³⁰Na in the d5/2–s1/2–d3/2 shell model with a Gaussian force

³⁰Na is modelled as three protons and eleven neutrons outside an inert ¹⁶O core, in the finite basis of the orbits 0d5/2, 1s1/2 and 0d3/2 at ε = 0, 0.9 and 5.1 MeV. They interact only through the force v exp(−r₁₂²/(0.6 b)²), for oscillator orbitals of length b, with v = −60, −60, 0 and 0 MeV in triplet-even, singlet-even, triplet-odd and singlet-odd states. Bound the ground-state energy E, the lowest of 394 levels.

After allowing for any numerical error, bounds are rounded outwards (lower ones down, upper ones up). Gaps come from the printed numbers, and each set of other percentages is rounded to sum to 100%, counting any unlisted rest.

Diagonal elements of the interaction V, in MeV:
d5/2–d5/2, J = 0…5: −2.05, −1.14, −0.54, −0.73, −0.27, −1.36
d5/2–s1/2, J = 2, 3: −0.48, −1.19 (T = 0) and −0.72, 0 (T = 1)
d5/2–d3/2, J = 1…4: −2.50, −1.13, −0.62, −1.36 (T = 0) and 0, −0.27, 0, −1.09 (T = 1)
s1/2–s1/2, J = 0, 1: −1.68, −1.68
s1/2–d3/2, J = 1, 2: −1.19, −0.72 (T = 0) and 0, −0.48 (T = 1)
d3/2–d3/2, J = 0…3: −1.37, −0.91, −0.32, −1.14
Between J = 0 pairs in d5/2, s1/2, d3/2, V ≈ [−2.05, −0.66, −1.67; −0.66, −1.68, −0.54; −1.67, −0.54, −1.37].

Average over all determinants of protons (d5/2)³, neutrons (d5/2)⁶ (s1/2)² (d3/2)³. Pair counts times means of the unrounded V, isospin 0 then 1, are 10.5·(−1.1196) + 25.5·(−0.4815) for d5/2–d5/2, 3·(−0.8942) + 15·(−0.2981) for d5/2–s1/2, 4.5·(−1.2422) + 22.5·(−0.4653) for d5/2–d3/2, 1·(−1.6831) for s1/2–s1/2, 6·(−0.2981) for s1/2–d3/2 and 3·(−0.4923) for d3/2–d3/2. With Σε = 17.1, this centroid gives E ≤ −35.09.

H is the sum over 91 pairs of V + (ε₁ + ε₂)/13, whose lowest eigenvalues, with their (J, T), are at least −3.514 (0, 1), −3.494 (1, 0), −1.827 (3, 0) and −1.695 (2, 1). So E ≥ 91·(−3.514) ≥ −319.78. By Yang's bound one pair state holds at most 14·12/(2·24) = 7/2 pairs, so filling the multiplets gives E ≥ (21/2)·(−3.514) + (21/2)·(−3.494) + (49/2)·(−1.827) + (91/2)·(−1.695) ≥ −195.47.

Minimizing ⟨H⟩ over two-body density matrices that obey necessary conditions gives a lower bound. Coupled to good angular momentum, the matrix has 63 entries, with ⟨T²⟩ ≥ 20. D, Q and G require ⟨O†O⟩ ≥ 0 for O = aa, a†a† and a†a, and T1 and T2 require ⟨O†O + OO†⟩ ≥ 0 for a†a†a† and a†a†a, in blocks labelled by the rank and isospin of O. Where a row's optimum clearly violates a block not yet imposed, one is named. The last row gives up isospin averaging, to fix exactly Z = 3 valence protons.
conditions | blocks, largest size | E ≥ | gap | violated eigenvalue | time
D | 10, 5 | −319.70 | 15284% | G(1, 0): −8.2 | 60 ms
DQ | 20, 5 | −175.11 | 7469% | G(1, 0): −4.0 | 0.1 s
DG | 22, 8 | −50.82 | 750% | Q(3, 0): −0.29 | 0.1 s
DQG | 32, 8 | −43.61 | 361% | T2(3/2, 1/2): −0.17 | 0.1 s
+T1 | 45, 22 | −42.67 | 310% | T2(3/2, 1/2): −0.090 | 0.2 s
+T2 | 60, 66 | −41.03 | 221% | – | 1 s
+sharp Z | 64, 130 | −38.24 | 70% | – | 30 s
From above, Hartree–Fock (0.3 s) gives −36.24 and diagonalization (394 states, 0.1 s) gives −36.94. So −38.24 ≤ E ≤ −36.94 MeV, with the lower bound from the +sharp Z row, whose own certificate isn't printed. Gaps to that upper bound are shares of 1.85 MeV, the trial state's gain below the centroid.

In the trial state, the DQG certificate's squares make up its gap of 6.67 MeV (Q 49%, G 49%, D 2%). Of its 12 G blocks, these matter most. Listed, from unrounded values, are the lowest eigenvalue at the DQ optimum, the MeV lost if the block is dropped, its squares' value in the trial state, and the main transitions in its leading square.
block | eigenvalue | loss | value | transitions
(1, 0) | −4.00 | 14 | 1.84 | 55% d3/2→d5/2, 18% d5/2→d5/2, 12% s1/2→s1/2
(3, 0) | −4.00 | 4.6 | 0.79 | 77% d3/2→d5/2, 11% d3/2→d3/2, 5% d5/2→d3/2
(2, 0) | −3.50 | 4.4 | 0.53 | 66% d3/2→d5/2, 8% d3/2→s1/2, 6% d5/2→d3/2
(4, 0) | −3.45 | 0.070 | 0.08 | 77% d3/2→d5/2, 22% d5/2→d3/2

The orbits' occupations (uncertified), and the number of pairs in the fullest J = 0 isotriplet, with I the total spin:
optimum | d5/2 | s1/2 | d3/2 | pairs | ⟨I²⟩
DQ | 7.54 | 2.46 | 4.00 | 45.45 | −441.7
DQG | 7.94 | 2.32 | 3.73 | 1.94 | 0.5
+T1 | 8.16 | 2.37 | 3.47 | 2.37 | 0.03
+T2 | 8.50 | 2.34 | 3.16 | 2.42 | 0.6
Hartree–Fock | 8.82 | 2.16 | 3.02 | 1.75 | 17.2
diagonalization | 8.77 | 2.16 | 3.07 | 1.94 | 12.0

With ⟨H⟩ ≤ −36.94 added, the last rung proves that the lowest state has, on average, 7.41 to 9.00 nucleons in d5/2, 1.78 to 3.50 in s1/2 and 2.99 to 3.62 in d3/2.